Making a bootstrap see the offset charge of a loop of three Josephson junctions

Superconducting islands 1 and 2 and the ground, 0, are joined by the junctions 1–0 (area 0.75), 1–2 (flux phase π) and 2–0. A junction of the default area, 1, has capacitance C and Josephson energy 0.5, in units of e²/2C. A further capacitance C joins 1–2. H = 4(n − g)ᵀc⁻¹(n − g) + V, where c is the capacitance matrix in units of C, nⱼ = −i ∂/∂φⱼ counts Cooper pairs, with no cut-off, the offset charges are g = (0.4, 0.25), and
  V = −0.375 cos φ₁ − 0.5 cos φ₂ + 0.5 cos(φ₁ − φ₂).
Bound the ground energy E₀.

Bounds, including those on the charging energy, ε and the shift, are rounded outwards (lower ones down, upper ones up). Gaps and percentages come from the printed numbers.

Here c = [2.75, −2; −2, 3], so the charging energy at g = 0 is (48n₁² + 64n₁n₂ + 44n₂²)/17. With the offsets it is (4800n₁² + 6400n₁n₂ + 4400n₂² − 5440n₁ − 4760n₂ + 1683)/1700. With uⱼ = exp(iφⱼ), n − g has the same commutators as n, so squares alone can't prove more than the ground energy at g = 0. But charges are integers, which makes each of these products P nonnegative:
  n₁(n₁ − 1), n₂(n₂ − 1), (n₁ + n₂)(n₁ + n₂ − 1), (n₁ − n₂)(n₁ − n₂ − 1)

Subtracting
  n₁(n₁ − 1) + 0.2n₂(n₂ − 1) + 1.3(n₁ + n₂)(n₁ + n₂ − 1)
leaves the charging energy (890n₁² + 1980n₁n₂ + 1850n₂² − 1530n₁ − 2210n₂ + 1683)/1700, which is at least 0.5525 for all real n. Its offset can only raise the energy, so E₀ ≥ 0.5525 + min ε, where ε is the local energy of any exp F under (89n₁² + 198n₁n₂ + 185n₂²)/170 + V. Take
  F = 0.3 cos φ₁ + 0.3 cos φ₂ − 0.5 cos(φ₁ − φ₂)
  ∂₁F = −0.3 sin φ₁ + 0.5 sin(φ₁ − φ₂)
  ∂₂F = −0.3 sin φ₂ − 0.5 sin(φ₁ − φ₂)
  ε = (−4366 − 4830 cos φ₁ − 6200 cos φ₂ + 801 cos 2φ₁ + 1782 cos(φ₁ + φ₂) + 7618 cos(φ₁ − φ₂) + 1665 cos 2φ₂ + 300 cos(2φ₁ − φ₂) − 2580 cos(φ₁ − 2φ₂) + 1900 cos(2φ₁ − 2φ₂))/34000
A sum of squares proves ε ≥ −0.36, so E₀ ≥ 0.1925. On the charge states (−1, 1), (0, 1), (1, −1), (1, 0), (2, −1),
  H = [5163/1700, −0.1875, 0, 0, 0; −0.1875, 1323/1700, 0, 0.25, 0; 0, 0, 3803/1700, −0.25, −0.1875; 0, 0.25, −0.25, 1043/1700, 0.25; 0, 0, −0.1875, 0.25, 6363/1700],
and the vector (−0.05, −0.68, 0.13, 1, −0.07) gives E₀ ≤ 0.396.

Level L imposes ⟨O†O⟩ ≥ 0 on products of up to L of V's exponentials, or up to L − 1 and one charge, and ⟨O†PO⟩ ≥ 0 on products of up to L − 1. The duals are checked exactly. The gap is the distance to the best upper bound, relative to the shift E₀(g) − E₀(0) ≈ 0.503.

L | free moments | lower bound without P | with P | gap | seconds
1 | 20 | −0.20 | 0.21 | 0.34 | 0.02
2 | 98 | −0.1230 | 0.3787 | 0.0043 | 0.3
3 | 248 | −0.121945 | 0.380839 | 5.8×10⁻⁵ | 8

A trial state with all |nⱼ| ≤ 15 gives E₀ ≤ 0.380868. At g = 0, the last bound without P and a similar trial state put E₀(0) in [−0.121945, −0.121933], so the shift lies in [0.502772, 0.502813]. At level 2 the heaviest term with P is about 1.5 O†PO, with P = (n₁ + n₂)(n₁ + n₂ − 1) and O ≈ 1 − 0.1u₂ − 0.1u₁⁻¹u₂, rounded to tenths and without any smaller terms.

kept at level 2 (selected cases) | lower bound | part of the full gain
no P | −0.1230 | 0%
only ⟨P⟩ ≥ 0 | 0.2857 | 81.5%
only single islands' P | 0.0980 | 44.1%
only P = n₁(n₁ − 1) | 0.0624 | 37.0%
only P = n₂(n₂ − 1) | −0.0518 | 14.2%
only P = (n₁ + n₂)(n₁ + n₂ − 1) | 0.1357 | 51.6%
everything | 0.3787 | 100%

The last optimum without P has ⟨n⟩ = g, and its least ⟨P⟩ is ⟨(n₁ + n₂)(n₁ + n₂ − 1)⟩ = −0.21, which no integer charge allows.

As the first offset varies, with the products P shifted to follow it:

g₁ | E₀, from level 2 and a trial state
0 | [0.0255, 0.0273]
0.2 | [0.2917, 0.2941]
0.6 | [0.0763, 0.0785]
0.8 | [−0.0499, −0.0479]